Boundary terms in a cluster bound for the Hubbard model of polyfuran

An infinite chain of C4H2O units is modelled by one π orbital on each of the sites A, B, C, D (carbon); E (two-coordinate oxygen). Each cell's bonds, with the far end's cell offset in brackets, are of four types:
  α: A–B, C–D, with t = 2.6
  β: B–C, with t = 2.2
  γ: D–A(1), with t = 2.2
  δ: A–E, D–E, with t = 1.8
Coordination numbers are 3 for A and D, and 2 for B, C and E.

  H = −Σ_bonds t T_ij + Σ_sites [(U/2) q_i² + ε q_i],

with T_ij = Σ_σ (c†_iσ c_jσ + h.c.) and q_i = n_i − Z_i. Here U = 8; ε = 0, Z = 1 on A, B, C and D; ε = −2, Z = 2 on E. Energies are in eV. There is n = 1 electron per site (the neutral chain has 6 per cell, so it is doped), and e is the ground-state energy per site.

Take the cluster B0 C0 D0 E0 A1, with sites numbered 1 to 5 in that order. Sites are named by position, so B1 is site B of cell 1. Which equalities between the means of equivalent operators raise its lower bound on e most, once the weights of H's own terms are optimized?

Bounds are rounded outwards (lower ones down, upper ones up). Gaps and percentages come from the printed numbers.

Averaging a ground state over the lattice's symmetries keeps its energy and gives equivalent terms equal means. The equivalent sites are A ~ D and B ~ C. So if a cluster operator h has the same total coefficient, for each type of term, as one cell of H − μ Σ q_i, then 5e + μ = ⟨h⟩, which is at least the lowest level λ of h over all sectors of particle number and Sᶻ. Each bound has its own best μ, and a cluster's means refer to a mixture of the lowest states of h with the right density. The cluster has the bonds α 23, β 12, γ 35, δ 34. Equal weights give
  h = −5.2 T_23 − 2.2(T_12 + T_35) − 3.6 T_34 + 4(q_1² + q_2² + q_3² + q_4² + q_5²) − 2 q_4 − μ[(q_1 + q_2 + q_3 + q_4 + q_5)],
and e ≥ −1.5205 at μ ≈ −1.88. The largest sector has 100 states. Some of the means that should agree are (uncertified)
  q_3² 0.439, q_5² 0.181;
  q_1² 0.325, q_2² 0.375;
  q_3 −0.215, q_5 −0.157;
  q_1 −0.274, q_2 −0.118.
The optimized weights, at μ = −2.96, round to
  h = −5.2 T_23 − 2.2 T_12 − 2.2 T_35 − 3.6 T_34 + 8.22 q_3² − 0.22 q_5² + 1.18 q_1² + 6.82 q_2² + 4 q_4² + 0.96 q_4 + 5.53 q_3 + 0.39 q_5 + 0.98 q_1 + 4.94 q_2.
With 0, 1, 2, … electrons the lowest levels are about 18.24, 5.41, −3.97, −7.79, −9.715, −9.716, −9.715, −7.52, −4.48, 9.15, 27.84. The proved minimum gives e ≥ [−9.7157 + 2.96]/5 ≥ −1.3512.

Upper bounds come from trial states. Uncorrelated sites, filled at random so as to minimize just the on-site terms, have energy 0.8. A Hartree–Fock state in a doubled cell (local spins up to 0.27, hardly any net spin) gives e ≤ −0.8305. Matrix-product states of bond dimension 16, 40 and 100 give e ≤ −1.0225, −1.0520 and −1.0580. A gap is the distance from a lower bound to −1.0580, relative to the energy 0.8 + 1.0580 = 1.8580 gained over the uncorrelated sites.

If operators F and G are equivalent in the lattice, a multiple of F − G may be added to h, and the best one forces ⟨F⟩ = ⟨G⟩. We write S_i for the spin at i, X_ij = Σ_σ (c†_iσ c_jσ + h.c.)(n_i,−σ − ½), Y_ij = Σ_σ (c†_iσ c_jσ + h.c.)(n_i,−σ − n_j,−σ)², S_ij = ½ c†_i σ c_j + h.c. (σ being the Pauli matrices) and R_kij = c†_k↑ c†_k↓ (c_i↓ c_j↑ + c_j↓ c_i↑) + h.c. For the five types of operator whose means disagree most, among simple ones on up to three orbitals, imposing just the most violated relation gives
  T_24 − T_14, with mean 0.335: e ≥ −1.3370;
  Y_24 − Y_14, with mean 0.193: e ≥ −1.3424;
  X_42 − X_41, with mean 0.150: e ≥ −1.3385;
  q_1² T_24 − q_2² T_14, with mean 0.112: e ≥ −1.3398;
  R_214 − R_124, with mean 0.090: e ≥ −1.3421.
Each step below makes such trials and keeps the best, reoptimizing all coefficients. An arrow is a translation, and ~ another symmetry.
step | F | G | their sites | ⟨F⟩, ⟨G⟩ before | both after | lower bound | its rise as a share of the starting gap
1 | T_24 | T_14 | C0 E0 ~ B0 E0 | −0.185, −0.520 | −0.315 | −1.3370 | 4.8%
2 | X_12 | X_21 | B0 C0 ~ C0 B0 | −0.139, −0.173 | −0.156 | −1.3352 | 0.6%
3 | q_1² q_4² | q_2² q_4² | B0 E0 ~ C0 E0 | 0.050, 0.042 | 0.045 | −1.3341 | 0.4%
4 | S_2·S_14 | S_1·S_24 | C0 B0 E0 ~ B0 C0 E0 | 0.132, 0.117 | 0.126 | −1.3332 | 0.3%
5 | S_2·S_4 | S_1·S_4 | C0 E0 ~ B0 E0 | −0.004, −0.012 | −0.007 | −1.3326 | 0.2%
6 | X_24 | X_14 | C0 E0 ~ B0 E0 | 0.068, 0.039 | 0.058 | −1.3302 | 0.8%
7 | q_1 T_24 | q_2 T_14 | B0 C0 E0 ~ C0 B0 E0 | 0.117, 0.103 | 0.110 | −1.3298 | 0.1%
8 | q_5 q_3² | q_3 q_5² | A1 D0 ~ D0 A1 | −0.034, −0.039 | −0.036 | −1.3297 | 0.03%
9 | R_214 | R_124 | C0 B0 E0 ~ B0 C0 E0 | −0.074, −0.079 | −0.075 | −1.3295 | 0.1%

Optimizing the weights of H's terms imposes 4 relations and gives −1.3512. Whole families, with P_ij = c†_i↑ c†_i↓ c_j↓ c_j↑ + h.c., add to that:
family | more relations | lower bound | share of that gap closed
+ X_ij | 4 | −1.3351 | 5.5%
+ T_ij | 1 | −1.3370 | 4.8%
+ q_k² T_ij | 1 | −1.3398 | 3.9%
+ R_kij | 1 | −1.3421 | 3.1%
+ Y_ij | 1 | −1.3424 | 3.0%
+ S_i·S_j | 1 | −1.3424 | 3.0%
+ S_k·S_ij | 1 | −1.3436 | 2.6%
+ q_i q_j² | 4 | −1.3463 | 1.7%
+ q_k² S_i·S_j | 1 | −1.3482 | 1.0%
+ q_i q_j | 1 | −1.3488 | 0.8%
+ P_ij | 1 | −1.3501 | 0.4%
+ q_k S_i·S_j | 1 | −1.3505 | 0.2%
+ q_k T_ij | 1 | −1.3510 | 0.1%
+ the families on up to two orbitals together | 14 | −1.3300 | 7.2%
+ the families on up to three orbitals together | 20 | −1.3289 | 7.6%
The first eight families' largest mismatches at the optimized weights are X_42 −0.083 against X_41 −0.233; T_24 −0.185 against T_14 −0.520; q_1² T_24 −0.083 against q_2² T_14 −0.195; R_214 −0.043 against R_124 −0.133; Y_24 −0.129 against Y_14 −0.322; S_2·S_4 0.009 against S_1·S_4 −0.034; S_1·S_24 0.173 against S_2·S_14 0.088; q_1 q_4² −0.00002 against q_2 q_4² −0.021.
The family q_i² q_j², with one relation, gains next to nothing alone and has no row. The last row took 0.5 s from a warm start, and the nine chosen relations reach 97% of its gain over their starting point.

The gap 0.2709 of the best bound splits among the terms of H by the difference of their uncertified means:
term | coefficient per site | mean in the bound | in the best trial state | part of the gap
q_i² on A and D | 1.6 | 0.3859 | 0.3897 | 0.0061
q_i² on B and C | 1.6 | 0.3441 | 0.3383 | −0.0093
q_i² on E | 0.8 | 0.1617 | 0.1573 | −0.0035
q_i on E | −0.4 | −0.1567 | −0.1526 | −0.0016
T_ij on α bonds | −1.04 | 1.1232 | 1.0442 | 0.0822
T_ij on β bonds | −0.44 | 1.1513 | 1.0884 | 0.0277
T_ij on γ bonds | −0.44 | 0.9548 | 0.9438 | 0.0048
T_ij on δ bonds | −0.72 | 0.8250 | 0.5967 | 0.1644
These approximate parts add up to 0.2708.

Result: −1.3289 ≤ e ≤ −1.0580 eV, a gap of 15%. The lower bound comes from adding the families on up to three orbitals together, by a separate certificate that is not shown. The best mean-field energy found, −0.8305, is too high by 0.2275 to 0.4984.